28 strictly correlated electrons in a three-dimensional harmonic dot

In continuous three-dimensional space, 28 electrons have the angle-averaged density ρ of oscillator orbitals of unit length. By radial nodes and angular momentum, the occupations are 1 in (0, 0), 3 in (0, 1), 1 in (1, 0), 5 in (0, 2), 3 in (1, 1), 7 in (0, 3), 1 in (2, 0), 5 in (1, 2) and 2 in (0, 4). Pairs at distance d repel with w = 1/d. V is the least mean repulsion of any plan, a joint distribution of the 28 positions with density ρ.

Bounds on V are rounded outwards (lower ones down, upper ones up), and percentages come from the printed numbers unless stated otherwise. Each ⟨1/r⟩_k is rounded up.

A simple plan puts electron k in the k-th concentric shell of unit charge, in a random direction. By Newton's theorem it sees the inner ones as central charges, so V ≤ Σ(k − 1)⟨1/r⟩_k ≤ 1·1.24 + 2·1.03 + 3·0.912 + 4·0.833 + 5·0.773 + 6·0.724 + 7·0.684 + 8·0.648 + 9·0.617 + 10·0.590 + 11·0.565 + 12·0.543 + 13·0.522 + 14·0.504 + 15·0.486 + 16·0.471 + 17·0.456 + 18·0.442 + 19·0.428 + 20·0.415 + 21·0.403 + 22·0.390 + 23·0.377 + 24·0.363 + 25·0.348 + 26·0.329 + 27·0.296 ≤ 173.

Upper bounds. The mean number N(r) within r is 1, 2, … at r = 0.710, 0.904, 1.04, 1.15, 1.25, 1.34, 1.42, 1.50, 1.58, 1.66, 1.73, 1.81, 1.88, 1.95, 2.02, 2.09, 2.16, 2.23, 2.30, 2.37, 2.45, 2.53, 2.61, 2.71, 2.82, 2.95, 3.16. Cut ρ into 2800 thin shells of equal weight, deal them into 100 equally likely configurations, optimize each one's angles and rotate it at random. Placing electrons at N(r) = t, 1 + t, 2 + t, … for 0 < t < 1 gives V ≤ 155.054, the zigzag t, 2 − t, 2 + t, 4 − t, 4 + t, … gives 155.005, and annealing the deal gives 154.952 (20 s).

Lower bounds. Suppose w ≥ g = u(r) + u(r′) + Σ_{l≤L} K_l(r, r′) P_l(cos θ) at all radii and mutual angles θ, where each kernel K_l is positive semidefinite. Summed over all pairs and self-pairs, its term is a sum of squared multipole moments, which average at least those of ρ (zero for l > 0). So V ≥ 27∫ρu + ½∬ρρK₀ − ½Σ∫ρK_l(r, r). A semidefinite program finds g in 22 radial splines, and interval arithmetic checks it everywhere, lowering it slightly where needed. Gaps to the best plan are relative to its repulsion:
L | unknowns | V ≥ | gap | time | g at r = r′ = 2
0 | 253 | 104.740 | 32% | 5 s | 0.250
1 | 506 | 139.830 | 9.8% | 10 s | 0.354 + 0.169 cos θ
2 | 759 | 148.300 | 4.3% | 13 s | 0.387 + 0.217 cos θ + 0.081 P₂
3 | 1012 | 152.699 | 1.5% | 11 s | 0.411 + 0.261 cos θ + 0.135 P₂ + 0.056 P₃
4 | 1265 | 154.124 | 0.53% | 14 s | 0.423 + 0.286 cos θ + 0.168 P₂ + 0.085 P₃ + 0.030 P₄
6 | 1771 | 154.835 | 0.076% | 22 s | 0.436 + 0.315 cos θ + 0.209 P₂ + 0.126 P₃ + 0.065 P₄ + 0.027 P₅ + 0.007 P₆
8 | 2277 | 154.839 | 0.073% | 30 s | 0.436 + 0.316 cos θ + 0.210 P₂ + 0.126 P₃ + 0.066 P₄ + 0.028 P₅ + 0.007 P₆
Terms of g under 0.0005 in size are left out.

So 154.839 ≤ V ≤ 154.952. What follows is uncertified. In the best plan, multipole fluctuations account for 3% of the unrounded gap (l = 1), 5% (l = 2), 4% (l = 3), 6% (l = 4), 4% (l = 5) and 4% (l = 6). The rest is any other l, w − g on the plan's pairs, and discretization.

The bound's derivative approximates the Kantorovich potential v = δV/δρ; a trap −v would balance the repulsion. The last three columns are averages over the best plan, for an electron at r and for the count within r:
r | N(r) | ρ | v − v(3.5) | r² × outward force | distance to nearest neighbour | count's variance
0.4 | 0.19 | 0.70 | 8.05 | 0.17 | 1.3 | 0.2
0.59 | 0.59 | 0.65 | 7.80 | 0.55 | 1.2 | 0.3
1.1 | 3.51 | 0.59 | 6.69 | 3.21 | 1.2 | 0.9
1.4 | 6.71 | 0.49 | 5.83 | 6.01 | 1.3 | 0.7
1.6 | 9.22 | 0.40 | 5.21 | 8.24 | 1.3 | 1.2
1.8 | 11.88 | 0.33 | 4.56 | 10.53 | 1.5 | 2.0
2.1 | 16.10 | 0.26 | 3.59 | 14.04 | 1.5 | 1.4
2.3 | 18.98 | 0.21 | 2.97 | 16.17 | 1.5 | 2.4
2.5 | 21.67 | 0.16 | 2.37 | 18.00 | 1.6 | 4.6
2.7 | 23.95 | 0.11 | 1.82 | 19.45 | 1.7 | 0.4
3.3 | 27.42 | 0.017 | 0.396 | 22.63 | 2.0 | 0.2
3.5 | 27.75 | 0.0073 | 0 | 23.40 | 2.1 | 0.2

How closely the rounded series for g follow w at r = r′ = 2 (rounded and not yet lowered, they can slightly exceed it):
θ | w | L = 1 | L = 2 | L = 4 | L = 8
15° | 1.915 | 0.517 | 0.669 | 0.939 | 1.095
30° | 0.966 | 0.500 | 0.626 | 0.804 | 0.875
45° | 0.653 | 0.474 | 0.561 | 0.640 | 0.651
60° | 0.500 | 0.439 | 0.485 | 0.499 | 0.498
75° | 0.411 | 0.398 | 0.411 | 0.405 | 0.410
90° | 0.354 | 0.354 | 0.347 | 0.350 | 0.354
105° | 0.315 | 0.310 | 0.298 | 0.315 | 0.314
120° | 0.289 | 0.270 | 0.268 | 0.288 | 0.288
150° | 0.259 | 0.208 | 0.250 | 0.253 | 0.258
180° | 0.250 | 0.185 | 0.251 | 0.250 | 0.249

Each program's dual is a relaxed pair distribution. In any plan 28 + 2⟨Σ_{i<j} P_l(cos θ)⟩ is a mean square, but these distributions need to keep it nonnegative only for l ≤ L:
l | L = 1 | L = 2 | L = 4 | L = 8 | plan
1 | 0.1 | 0.05 | 0.2 | 0.1 | 0.1
2 | −345 | 1.0 | 0.3 | 0.6 | 0.8
3 | 67 | −359 | 0.7 | 0.4 | 0.8
4 | 301 | 271 | 9 | 7 | 7
5 | −21 | 23 | −180 | 10 | 6
6 | −190 | 261 | 197 | 3 | 7